Quantum bond vibrations in a C₁₅H₁₁ skeleton with one four-membered ring and two six-membered rings

In a Su–Schrieffer–Heeger model without Coulomb terms, 15 π electrons in all, each of spin ½, move on 15 carbon atoms, bonded along 1–2–3–4–5–6–7–8–9–10–5, 7–15–14–8, 9–11–12–13–14. The one-electron matrix h has −t on each of the 17 bonds, and each t is the coordinate of its own untruncated oscillator, with the potential (t − 1)²/κ and the quantum ω. In units of an unstrained bond's hopping, κ = 0.5 and ω = 0.1. Enclose the ground energy E, counted from the free oscillators' zero-point energy.

Bounds are rounded outwards (lower ones down, upper ones up), and both terms of a bond's energy are rounded so as to lower it. The tables' gaps come from the printed numbers.

At t = 1, det(x + h) = x(x¹⁴ − 17x¹² + 110x¹⁰ − 348x⁸ + 568x⁶ − 458x⁴ + 158x² − 17). The occupied Hückel levels are −2.530, −1.928, −1.637, −1.510, −1.110, −0.704, −0.437, 0, the last singly, which before rounding give −19.714. A Lewis structure that doubles 1–2, 3–4, 5–10, 7–15, 8–14, 9–11, 12–13, at t = 1.5, gives E ≤ −7·2.5 = −17.5.

At any geometry the electrons' energy is at least −tr|X|, with X = h − μ, and tr|X| ≤ tr(A + XA⁻¹X)/2 for every matrix A > 0. That is quadratic in the t's, so H lies above a set of softened harmonic oscillators. For μ = 0 and a diagonal A, each atom adds −A/2. A bond gains −ct², with c the mean of 1/A on its two atoms, and its ground energy is −c/(1 − κc) + (ω/2)(√(1 − κc) − 1).
A = 2, as in McClelland's bound, gives E ≥ −15·1 − 17(0.6667 + 0.0067) = −26.4478. Better, take A = 1.4 on the one atom with one bond, 1.9 on the nine atoms with two bonds and 2.3 on the five atoms with three bonds:
one bond of type 1–2: c = 165/266, 1 − κc = 367/532, energy −0.8992 − 0.0085
four bonds of type 2–2: c = 10/19, 1 − κc = 14/19, energy −0.7143 − 0.0071
nine bonds of type 2–3: c = 210/437, 1 − κc = 332/437, energy −0.6326 − 0.0065
three bonds of type 3–3: c = 10/23, 1 − κc = 18/23, energy −0.5556 − 0.0058
So E ≥ −(1·1.4 + 9·1.9 + 5·2.3)/2 − 1·0.9077 − 4·0.7214 − 9·0.6391 − 3·0.5614 = −26.2294.

From above, relaxing the bonds to t = 1 + κp, with p the bond order, moves the levels to −3.20, −2.49, −2.11, −2.00, −1.44, −0.98, −0.68, 0, at an elastic cost of 3.048. From the unrounded levels, that determinant gives E ≤ −22.738, and mixing in states with one phonon and one electron–hole pair gives E ≤ −22.786 (20 ms). The tables give upper minus lower bound relative to the upper bound's gain over Hückel, here 3.072. The choice A = |X|, with μ at the Fermi level, makes the inequality exact at one geometry, but here μ lies on the half-filled level, so |X| is singular. The first two rows are worked above, and the last bound is a separate certificate with a full matrix A.
A | E ≥ | gap
a number | −26.4478 | 119%
by number of bonds | −26.2294 | 112%
optimized (10 ms) | −23.108 | 10%

The optimized A leaves frequencies of 0.21 to 0.89 times ω. Against the determinant it loses 0.370, 40% of that in the potential's minimum and 60% in zero-point energy, while the phonon admixture gains 0.048. Uncertified:
bonds | relaxed t | mean t in the lower bound
1–2 | 1.46 | 1.45
2–3, 8–14 | 1.20 | 1.21
3–4 | 1.42 | 1.42
4–5 | 1.19 | 1.20
5–6, 9–10 | 1.27 | 1.27
5–10 | 1.34 | 1.33
6–7 | 1.34 | 1.34
7–8 | 1.20 | 1.20
7–15 | 1.23 | 1.23
8–9 | 1.30 | 1.29
9–11 | 1.26 | 1.26
11–12 | 1.37 | 1.36
12–13 | 1.30 | 1.30
13–14 | 1.33 | 1.33
14–15 | 1.24 | 1.24

one change | range of relaxed t | E ≥, optimized A | E ≤ | gap
ω = 0.03 | as above | −22.947 | −22.753 | 6.4%
ω = 0.3 | as above | −23.517 | −22.868 | 21%
ω = 0.5 | as above | −23.885 | −22.935 | 29%
ω = 1 | as above | −24.720 | −23.066 | 49%
κ = 0.1 | 1.04 to 1.09 | −20.432 | −20.327 | 17%
κ = 0.2 | 1.08 to 1.18 | −21.106 | −20.941 | 13%
κ = 0.3 | 1.12 to 1.27 | −21.775 | −21.555 | 12%
κ = 1.2 | 1.39 to 2.13 | −27.820 | −27.133 | 9.3%
κ = 1.5 | 1.45 to 2.43 | −29.864 | −29.014 | 9.1%